Bottom of the lowest band, from local energies, in an orthorhombic lattice with space group Pmna

A particle in the infinite continuum has H = −∇² + V, where

V = −0.4 C₁ + 0.3 C₂ + 0.2 C₃
C₁ = cos x cos z
C₂ = cos y
C₃ = sin y sin z

The coordinates are the phases bᵢ·r of the cell's reciprocal basis, so ∇² = ∂x² + 1.5∂y² + 0.5∂z², with energies in units of ħ²b₁²/2m. Reciprocal vectors G = (h, j, l) have integer entries, and |G|² = h² + 1.5j² + 0.5l². Bound the least energy E₀, which is measured from V's mean.

Bounds are rounded outwards (lower ones down, upper ones up). Percentages come from the printed numbers.

Term by term V ≥ −(0.4×1 + 0.3×1 + 0.2×1) = −0.9, and subdividing the cell proves V ≥ v = −0.701. To improve on E₀ ≥ −0.701, write H = (∇ + ∇S)†·(∇ + ∇S) + ε, with S real and periodic. Here ε = V + ∇²S − |∇S|² is the local energy of exp(−S). The first term is nonnegative and annihilates exp(−S), so min ε ≤ E₀ ≤ max ε (Barta).

Build S from C₁, C₂ and C₃. Each symmetrized wave C below has −∇²C = tC, so its coefficient in ∇Cᵢ·∇Cⱼ is that in CᵢCⱼ times (tᵢ + tⱼ − t)/2.

wave | t | size at most
C₁ | 1.5 | 1
C₂ | 1.5 | 1
C₃ | 2 | 1
C₄ = cos 2z | 2 | 1
C₅ = cos x cos y cos z | 3 | 1
C₆ = cos 2x | 4 | 1
C₇ = cos x sin y sin 2z | 4.5 | 1
C₈ = cos 2x cos 2z | 6 | 1
C₉ = cos 2y | 6 | 1
C₁₀ = sin 2y sin z | 6.5 | 1
C₁₁ = cos 2y cos 2z | 8 | 1

C₁² = 1/4 + (1/4) C₄ + (1/4) C₆ + (1/4) C₈, so |∇C₁|² = 3/8 + (1/8) C₄ − (1/8) C₆ − (3/8) C₈
C₁C₂ = C₅, so ∇C₁·∇C₂ = 0
C₁C₃ = (1/2) C₇, so ∇C₁·∇C₃ = −(1/4) C₇
C₂² = 1/2 + (1/2) C₉, so |∇C₂|² = 3/4 − (3/4) C₉
C₂C₃ = (1/2) C₁₀, so ∇C₂·∇C₃ = −(3/4) C₁₀
C₃² = 1/4 − (1/4) C₄ − (1/4) C₉ + (1/4) C₁₁, so |∇C₃|² = 1/2 − (1/4) C₄ + (1/4) C₉ − (1/2) C₁₁

For S = s₁C₁ + s₂C₂ + s₃C₃, ε has mean −0.375 s₁² − 0.75 s₂² − 0.5 s₃², and its terms include C₁ times −0.4 − 1.5 s₁, C₂ times 0.3 − 1.5 s₂ and C₃ times 0.2 − 2 s₃.

The coefficients −4/15, 0.2 and 0.1 would make ∇²S cancel V. Tuned for a term-by-term estimate, S = −0.26 C₁ + 0.2 C₂ + 0.1 C₃ gives
ε = −0.06035 − 0.01 C₁ − 0.00595 C₄ + 0.00845 C₆ − 0.013 C₇ + 0.02535 C₈ + 0.0275 C₉ + 0.03 C₁₀ + 0.005 C₁₁.
The waves add up to at most 0.12525 in size, so E₀ ≥ −0.1856.

Tuned for the true minimum, S = −0.24 C₁ + 0.18 C₂ + 0.088 C₃ gives
ε = −0.049772 − 0.04 C₁ + 0.03 C₂ + 0.024 C₃ − 0.005264 C₄ + 0.0072 C₆ − 0.01056 C₇ + 0.0216 C₈ + 0.022364 C₉ + 0.02376 C₁₀ + 0.003872 C₁₁.
At (π/2, π/2, 0), ε ≈ −0.1101, and subdivision proves −0.1214 ≤ ε ≤ 0.071 everywhere.

Since min ε is concave in S, it can be maximized numerically, and then proved by subdivision. The listed waves join S in order of their terms' sizes in the last ε above. The shortfall is measured from the upper end of −0.0606858 ≤ E₀ ≤ −0.0606857, which Ritz's method and a Schur complement give in 663 fully symmetric functions (the ground state is positive, so it has that symmetry).

waves in S | rounded coefficients of C₁, C₂, C₃ | E₀ ≥ | relative shortfall | time
C₁, C₂ and C₃ | −0.24, 0.18, 0.087 | −0.1212 | 99.7% | 0.1 s
+ C₉, C₁₀ | −0.24, 0.20, 0.089 | −0.0989 | 63% | 0.1 s
+ C₆, C₇, C₈ | −0.26, 0.20, 0.096 | −0.0729 | 20% | 0.3 s
+ C₄, C₅, C₁₁ | −0.26, 0.20, 0.098 | −0.0663 | 9.3% | 0.3 s
+ 11 more from the previous row's ε | −0.26, 0.20, 0.099 | −0.06128 | 0.98% | 4.2 s
+ 22 more from the previous row's ε | −0.27, 0.20, 0.099 | −0.060742 | 0.093% | 1.9 s

Add one wave to C₁, C₂ and C₃ and optimize again, for six of the eight others. C₄ with a rounded coefficient of −0.0048 gives E₀ ≥ −0.1117 (removing 16% of the shortfall), C₆ with 0.0024 gives −0.1120 (15%), C₈ with 0.0048 gives −0.0975 (39%) and C₉ with 0.0044 gives −0.1006 (34%). C₇ and C₁₀ each remove little or nothing.

Second-order perturbation theory gives −0.4²×(1/4)/1.5 − 0.3²×(1/2)/1.5 − 0.2²×(1/4)/2 ≈ −0.06167, which is provably too low, by about 1.6% of |E₀|.